An entropy bound for a polygonal well

(a) A particle in the plane has H = −∇² + N² (ħ²/2m = 1), where N = max[2y − 2x, −2x − 2y, −x − 3y, 2x − y, 2x + 2y]. Enclose its lowest energy E₀.
(b) As in (a), with N = max[2y − 2x, −2x − 2y, −x − 3y, 4x − y, 2x + 2y].
(c) As in (a), with N = max[2y − 2x, −2x − 2y, −x − 3y, 6x − y, 2x + 2y].

Bounds are rounded outwards (lower ones down, upper ones up). Percentage gaps come from the rounded numbers as printed.

(a) Cut the polygon N ≤ 1 into triangles from the origin. The polygon's sides are
  2y − 2x = 1 from (0, 1/2) to (−1/2, 0): area 1/8, |∇N|² = 8
  −2x − 2y = 1 from (−1/2, 0) to (−1/4, −1/4): area 1/16, |∇N|² = 8
  −x − 3y = 1 from (−1/4, −1/4) to (2/7, −3/7): area 5/56, |∇N|² = 10
  2x − y = 1 from (2/7, −3/7) to (1/2, 0): area 3/28, |∇N|² = 5
  2x + 2y = 1 from (1/2, 0) to (0, 1/2): area 1/8, |∇N|² = 8
So its area is A = 1/8 + 1/16 + 5/56 + 3/28 + 1/8 = 57/112, and |∇N|² has the mean μ = (1 + 1/2 + 25/28 + 15/28 + 1)/(57/112) = 440/57.

The logarithmic Sobolev inequality and Gibbs's principle give βE₀ ≥ 2 + ln(πβ/Z) for every β > 0, where Z = ∫exp(−βN²) = A/β. The best β makes the right side 2. The logarithmic Sobolev bound is E₀ ≥ 2√(π/A) = 2√(112π/57) = 8√399·√π/57 > 4.96.

The state exp(−aN²/2) has the energy μa + 1/a. The best width of the trial state gives E₀ ≤ 2√μ = 2√(440/57) = 4√6270/57 < 5.56.

So 4.96 ≤ E₀ ≤ 5.56, a gap of 11% of the upper bound. A grid gives about 5.07 (uncertified).

(b) The polygon's sides are
  2y − 2x = 1 from (0, 1/2) to (−1/2, 0): area 1/8, |∇N|² = 8
  −2x − 2y = 1 from (−1/2, 0) to (−1/4, −1/4): area 1/16, |∇N|² = 8
  −x − 3y = 1 from (−1/4, −1/4) to (2/13, −5/13): area 7/104, |∇N|² = 10
  4x − y = 1 from (2/13, −5/13) to (3/10, 1/5): area 19/260, |∇N|² = 17
  2x + 2y = 1 from (3/10, 1/5) to (0, 1/2): area 3/40, |∇N|² = 8
So its area is A = 1/8 + 1/16 + 7/104 + 19/260 + 3/40 = 419/1040, and |∇N|² has the mean μ = (1 + 1/2 + 35/52 + 323/260 + 3/5)/(419/1040) = 4176/419.

The logarithmic Sobolev bound is E₀ ≥ 2√(π/A) = 2√(1040π/419) = 8√27235·√π/419 > 5.58.

The best width of the trial state gives E₀ ≤ 2√μ = 2√(4176/419) = 24√12151/419 < 6.32.

So 5.58 ≤ E₀ ≤ 6.32, a gap of 12% of the upper bound. A grid gives about 5.71 (uncertified).

(c) The polygon's sides are
  2y − 2x = 1 from (0, 1/2) to (−1/2, 0): area 1/8, |∇N|² = 8
  −2x − 2y = 1 from (−1/2, 0) to (−1/4, −1/4): area 1/16, |∇N|² = 8
  −x − 3y = 1 from (−1/4, −1/4) to (2/19, −7/19): area 9/152, |∇N|² = 10
  6x − y = 1 from (2/19, −7/19) to (3/14, 2/7): area 29/532, |∇N|² = 37
  2x + 2y = 1 from (3/14, 2/7) to (0, 1/2): area 3/56, |∇N|² = 8
So its area is A = 1/8 + 1/16 + 9/152 + 29/532 + 3/56 = 755/2128, and |∇N|² has the mean μ = (1 + 1/2 + 45/76 + 1073/532 + 3/7)/(755/2128) = 9656/755.

The logarithmic Sobolev bound is E₀ ≥ 2√(π/A) = 2√(2128π/755) = 8√100415·√π/755 > 5.95.

The best width of the trial state gives E₀ ≤ 2√μ = 2√(9656/755) = 4√1822570/755 < 7.16.

So 5.95 ≤ E₀ ≤ 7.16, a gap of 17% of the upper bound. A grid gives about 6.22 (uncertified).